Lowest level of a tromino with repulsive and attractive walls

A ·
B C

In the union of these 3 unit squares, a particle has the energy ∫|∇ψ|² + ∮αψ², so that ∂ψ/∂n + αψ = 0 on the boundary. Here α = −1 along the top of A and the right of C; and α = 3 on every other wall. Bound the lowest eigenvalue λ, in the continuum, and decide its sign. Also bound s = ∫ψ² over the walls with α = −1, for the normalized ground state.

Bounds are rounded outwards (lower ones down, upper ones up). Gaps and the bounds on s come from the printed numbers.

A constant ψ gives λ ≤ (3×6 − 1×2)/3 = 16/3. Along a straight run of squares, the energy per unit probability is at least the lowest level of an interval with the same length and end coefficients.

direction | runs | length | α at the ends | level ≥
along x | A | 1 | 3, 3 | 3.906
along x | BC | 2 | −1, 3 | −0.961
along y | AB | 2 | −1, 3 | −0.961
along y | C | 1 | 3, 3 | 3.906

No square's two runs are cheaper than B's, so slicing gives λ ≥ −1.922.

From above, try a piecewise bilinear ψ with these corner values:

18 17  ·
 9 12 17
 2  9 18

Summed over A to C, ∫|∇ψ|² = (316 + 316 + 316)/6 = 158 and ∫ψ² = (7210 + 2458 + 7210)/36 = 2813/6. The integral of ψ² is 1838/3 where α = −1 and 2614/3 where α = 3. So λ ≤ 12956/2813 ≤ 4.606.

Hersch's method gives each shared edge its own number p, and adds p∫ψ² over that edge to the energy on one side and −p∫ψ² on the other, which changes nothing in total. Each square then separates into intervals with these Robin coefficients at their ends (α at walls), and λ is at least the lowest square's level. The table gives each interval's two coefficients and its ground state, with rounded constants and coordinates measured within the square, and adds up the exact levels, each rounded down.

square | x ends: ground state | y ends: ground state | level ≥
A | (3, 3): sin(1.98x + 0.58) | (0.1, −1): cosh(1.17y + 0.085) | 3.906 − 1.381 = 2.525
B | (3, −0.1): sin(1.12x + 0.36) | (3, −0.1): sin(1.12y + 0.36) | 1.262 + 1.262 = 2.524
C | (0.1, −1): cosh(1.17x + 0.085) | (3, 3): sin(1.98y + 0.58) | −1.381 + 3.906 = 2.525

Hence λ ≥ 2.524, set by B. Subdividing tightens this. Each row below uses the optimal p on its grid for the lower bound, and Rayleigh–Ritz with piecewise biquadratic functions for the upper one. The best trial state's kinetic energy is 1.99. Graded parts grow as 1:3:5:… from both ends.

parts per side | numbers p | functions | lower | upper | gap/kinetic energy | time
1 | 2 | 21 | 2.525 | 2.595 | 3.5% | 9 ms
2 equal | 16 | 65 | 2.558 | 2.588 | 1.5% | 10 ms
4 graded | 80 | 225 | 2.5767 | 2.5847 | 0.40% | 30 ms
8 graded | 352 | 833 | 2.5822 | 2.5845 | 0.12% | 50 ms
16 graded | 1472 | 3201 | 2.58384 | 2.58439 | 0.028% | 0.2 s

The attraction is too weak to pull λ below zero, which the printed certificate is the first to prove.

If α = −1 is changed to β, the old ground state shows that the new level is at most 2.58439 + (β + 1)s.

β | lower | upper | hence
−1.5 | 1.4640 | 1.4648 | s ≤ 2.25
−1.1 | 2.3984 | 2.3994 | s ≤ 1.86
−0.9 | 2.7510 | 2.7520 | s ≥ 1.66
−0.5 | 3.2727 | 3.2739 | s ≥ 1.37

The best biquadratic trial state has s = 1.76, with 50.0% along the top of A and 50.0% along the right of C.